Consistent marginals for the spin-(3/2, ½) XYZ bond-alternating chain with single-ion anisotropy

Each cell n ∈ ℤ has spins aₙ and bₙ of lengths 3/2 and ½ (ħ = 1), and

H = Σₙ [−aˣₙbˣₙ − 0.5 aʸₙbʸₙ + 0.5 aᶻₙbᶻₙ + 0.75 bˣₙaˣₙ₊₁ + 0.375 bʸₙaʸₙ₊₁ − 0.375 bᶻₙaᶻₙ₊₁ − 0.25 (aᶻₙ)²].

Bound the ground-state energy per cell, e, by requiring a cluster's density matrix to look translation invariant.

Gaps and percentages come from the printed, rounded numbers, unless stated otherwise.

On the consecutive sites a₁, b₁, a₂, sharing each term equally among its copies gives

K = −aˣ₁bˣ₁ − (1/2) aʸ₁bʸ₁ + (1/2) aᶻ₁bᶻ₁ + (3/4) bˣ₁aˣ₂ + (3/8) bʸ₁aʸ₂ − (3/8) bᶻ₁aᶻ₂ − (1/8) [(aᶻ₁)² + (aᶻ₂)²],

whose translates add up to H. The sectors of K begin at −1.65205 for even parity of the number of steps down from all spins up and −1.65205 for odd. So e ≥ −1.65205 (bounds are verified and rounded outwards). Averaged over translations, the true state has the same reduced density matrix (marginal) on a₁ and a₂, and minimizing ⟨K⟩ under that condition raises the bound to −1.64835. To see what matters, each row below requires one more operator to have the same mean on all its copies in the cluster. Each was picked for its gain and simplicity, from up to 13 tried at that step. Any last rows that gained almost nothing are left out.

operator | copies' means in the previous optimal density matrix | e ≥ | part of the full gain so far
(aᶻₙ)² | 1.25, 1.40 | −1.64965 | 65%
(aˣₙ)² | 1.947, 1.999 | −1.64835 | 100%

The multipliers of these conditions add terms that cancel between translates. Rounded, they give the certificate

K′ = −aˣ₁bˣ₁ − 0.5 aʸ₁bʸ₁ + 0.5 aᶻ₁bᶻ₁ + 0.75 bˣ₁aˣ₂ + 0.375 bʸ₁aʸ₂ − 0.375 bᶻ₁aᶻ₂ − 0.18 (aᶻ₁)² − 0.07 (aᶻ₂)² − 0.04 (aˣ₁)² + 0.04 (aˣ₂)².

The sectors of K′ begin at −1.64839 for even parity and −1.64839 for odd. So e ≥ −1.64839. The last row's −1.64835 uses the multipliers before rounding, in a separate certificate.

On a₁…a₃, equal shares give −1.6394, and equal marginals on a₁b₁a₂ and a₂b₂a₃ give −1.6282.

operator | copies' means in the previous optimal density matrix | e ≥ | part of the full gain so far | lost if only this row is dropped (from unrounded values)
(aᶻₙ)² | 1.24, 1.08, 1.40 | −1.6333 | 54% | 82%
(aˣₙ)² | 2.050, 2.033, 2.111 | −1.6309 | 76% | 22%
bˣₙaˣₙ₊₁ | −0.586, −0.616 | −1.6292 | 91% | 18%
bᶻₙaᶻₙ₊₁ | 0.073, 0.094 | −1.6290 | 93% | 3%
bʸₙaʸₙ₊₁ | 0.015, 0.009 | −1.6289 | 94% | 2%
aᶻₙaᶻₙ₊₁ | −0.311, −0.279 | −1.6288 | 95% | 1%

Rounded, the multipliers of these conditions give

K″ = −0.5 aˣ₁bˣ₁ − 0.5 aˣ₂bˣ₂ − 0.25 aʸ₁bʸ₁ − 0.25 aʸ₂bʸ₂ + 0.25 aᶻ₁bᶻ₁ + 0.25 aᶻ₂bᶻ₂ + 0.51 bˣ₁aˣ₂ + 0.24 bˣ₂aˣ₃ + 0.26 bʸ₁aʸ₂ + 0.115 bʸ₂aʸ₃ − 0.26 bᶻ₁aᶻ₂ − 0.115 bᶻ₂aᶻ₃ − 0.06 (aᶻ₁)² − 0.17 (aᶻ₂)² − 0.02 (aᶻ₃)² + 0.04 (aˣ₁)² − 0.07 (aˣ₂)² + 0.03 (aˣ₃)² − 0.01 aᶻ₁aᶻ₂ + 0.01 aᶻ₂aᶻ₃.

The sectors of K″ begin at −1.62895 for even parity and −1.62895 for odd. So e ≥ −1.6290. The last row's −1.6288 uses the multipliers before rounding, and the full −1.6282 uses all the conditions, in separate certificates.

Matrix-product states of bond dimension χ give e ≤ −1.6201 (χ = 2), −1.6232 (χ = 4) and −1.6233 (χ = 8 to 32). The best product state found has −1.5306, so the correlation energy is about 0.0927. The table's three lower bounds impose no condition, equal means for the terms of H, and equal marginals. The gap from the third to −1.6233 is given relative to the correlation energy.

best cluster tried of each length | states | no condition | terms of H | marginals | gap | time
a₁b₁a₂ | 32 | −1.65205 | −1.64965 | −1.64835 | 27% | 0.04 s
a₁…b₂ | 64 | −1.664 | −1.6482 | −1.6482 | 27% | 0.05 s
a₁…a₃ | 256 | −1.6394 | −1.6298 | −1.6282 | 5.3% | 0.6 s
a₁…b₃ | 512 | −1.645 | −1.6289 | −1.6281 | 5.2% | 3 s

Hence −1.6281 ≤ e ≤ −1.6233. The lower bound comes from the marginals on a₁…b₃, by a separate certificate that is not printed. On a₁…b₃, operators outside H close 14% of the gap left at −1.6289.

uncertified mean | optimum on 3 spins | on 6 | trial state
aˣₙbˣₙ | 0.620 | 0.655 | 0.672
aʸₙbʸₙ | 0.174 | 0.153 | 0.146
aᶻₙbᶻₙ | −0.295 | −0.243 | −0.218
bˣₙaˣₙ₊₁ | −0.559 | −0.605 | −0.629
bʸₙaʸₙ₊₁ | 0.015 | 0.015 | 0.010
bᶻₙaᶻₙ₊₁ | 0.144 | 0.080 | 0.053
(aᶻₙ)² | 1.303 | 1.186 | 1.125
(aˣₙ)² | 1.951 | 2.045 | 2.087

The optimum has entropy 1.00 bits on a₁b₁a₂ but 1.40 on a₁, a drop that no translation-invariant state can have. On a₁…b₃ the drop is 1.1 bits.

With coefficient g on O = (aᶻₙ)², equal marginals within a₁…a₃ and freshly optimized trial states with χ ≤ 16 give:

g | e ≥ | e ≤ | product state | gap | ⟨O⟩ at the optimum | in the trial state
−0.125 | −1.49616 | −1.49542 | −1.41343 | 0.90% | 0.944 | 0.931
−0.25 | −1.6282 | −1.6233 | −1.5306 | 5.3% | 1.187 | 1.125
−0.375 | −1.799 | −1.780 | −1.667 | 17% | 1.554 | 1.412
−0.5 | −2.016 | −2.001 | −1.823 | 8.4% | 1.885 | 1.977
−0.75 | −2.5197 | −2.5156 | −2.3437 | 2.4% | 2.094 | 2.109